A rectangle in the magnetic field B = 4

The vertices are (0, 0), (3, 0), (3, 2) and (0, 2). Bound the lowest eigenvalue λ₁ of the continuum (−i∇ − A)², with curl A = B and hard walls.

Bounds, including that on |A|, are rounded outwards (lower ones down, upper ones up). Percentages come from the printed bounds.

The flux is 4×6/2π = 3.82 quanta. Take A = B(−0.6y + 0.6, 0.4x − 0.6).

corner | A/B | squared
(0, 0) | (0.6, −0.6) | 0.72
(3, 0) | (0.6, 0.6) | 0.72
(3, 2) | (−0.6, 0.6) | 0.72
(0, 2) | (−0.6, −0.6) | 0.72

So |A| ≤ 0.849B, and by the triangle inequality no √λₙ moves faster than 0.849 per unit of B. If the bound so carried for level n exceeds Ritz value n − 1, Lehmann–Goerisch restores tight lower bounds below n. Each step thus spends at least one level. At B = 0, where Lehmann–Goerisch starts the chain from Liu's bound on a higher level, 3.5640 ≤ λ₁ ≤ 3.5641. Each row carries one bound to the next field, checks it against the Ritz value below it, and encloses λ₁ there.

at the old B | new B | carried bound | Ritz | λ₁
λ₂₃ ≥ 61.60 | 0.32 | (√61.60 − 0.27168)² ≥ 57.40 | λ₂₂ ≤ 57.10 | 3.573 to 3.574
λ₂₂ ≥ 57.08 | 0.34 | (√57.08 − 0.01698)² ≥ 56.82 | λ₂₁ ≤ 56.34 | 3.574 to 3.575
λ₂₁ ≥ 54.19 | 0.58 | (√54.19 − 0.20376)² ≥ 51.23 | λ₂₀ ≤ 50.76 | 3.593 to 3.594
λ₂₀ ≥ 50.42 | 0.62 | (√50.42 − 0.03396)² ≥ 49.93 | λ₁₉ ≤ 49.53 | 3.598 to 3.599
λ₁₉ ≥ 49.50 | 0.82 | (√49.50 − 0.1698)² ≥ 47.13 | λ₁₈ ≤ 46.79 | 3.623 to 3.624
λ₁₈ ≥ 46.40 | 0.98 | (√46.40 − 0.13584)² ≥ 44.56 | λ₁₇ ≤ 44.19 | 3.648 to 3.649
λ₁₇ ≥ 44.16 | 1.02 | (√44.16 − 0.03396)² ≥ 43.70 | λ₁₆ ≤ 43.27 | 3.655 to 3.656
λ₁₆ ≥ 42.96 | 1.16 | (√42.96 − 0.11886)² ≥ 41.41 | λ₁₅ ≤ 41.10 | 3.682 to 3.683
λ₁₅ ≥ 41.06 | 1.22 | (√41.06 − 0.05094)² ≥ 40.40 | λ₁₄ ≤ 40.06 | 3.695 to 3.696
λ₁₄ ≥ 39.92 | 1.72 | (√39.92 − 0.4245)² ≥ 34.73 | λ₁₃ ≤ 34.54 | 3.823 to 3.824
λ₁₃ ≥ 34.49 | 1.86 | (√34.49 − 0.11886)² ≥ 33.10 | λ₁₂ ≤ 32.85 | 3.866 to 3.867
λ₁₂ ≥ 32.75 | 2.08 | (√32.75 − 0.18678)² ≥ 30.64 | λ₁₁ ≤ 30.41 | 3.940 to 3.941
λ₁₁ ≥ 30.35 | 2.24 | (√30.35 − 0.13584)² ≥ 28.87 | λ₁₀ ≤ 28.73 | 3.999 to 4.000
λ₁₀ ≥ 28.72 | 2.58 | (√28.72 − 0.28866)² ≥ 25.70 | λ₉ ≤ 25.48 | 4.138 to 4.139
λ₉ ≥ 25.46 | 2.9 | (√25.46 − 0.27168)² ≥ 22.79 | λ₈ ≤ 22.65 | 4.285 to 4.286
λ₈ ≥ 22.63 | 2.96 | (√22.63 − 0.05094)² ≥ 22.14 | λ₇ ≤ 21.99 | 4.314 to 4.315
λ₇ ≥ 21.96 | 3.56 | (√21.96 − 0.5094)² ≥ 17.44 | λ₆ ≤ 17.27 | 4.634 to 4.635
λ₆ ≥ 17.26 | 3.78 | (√17.26 − 0.18678)² ≥ 15.74 | λ₅ ≤ 15.57 | 4.763 to 4.764
λ₅ ≥ 15.56 | 4 | (√15.56 − 0.18678)² ≥ 14.12 | λ₄ ≤ 13.35 | 4.89914 to 4.89915

After 19 steps with 761 quintic functions (4.3 s), 4.89914 ≤ λ₁ ≤ 4.89915, a width of 0.00075% of the magnetic shift, which is about 4.89915 − 3.5640 = 1.33515. Also 6.682 ≤ λ₂ ≤ 6.683 and 9.617 ≤ λ₃ ≤ 9.618. The Landau bound λ₁ ≥ B reaches 82% of λ₁, and the diamagnetic bound, which is the field-free 3.5640, reaches 73%. Uncertified, the field-free state has the position covariance C ≈ [0.294, 0; 0, 0.131], so its shift B² det C/tr C ≈ 1.45 in the best linear gauge is 1.09 times the true one.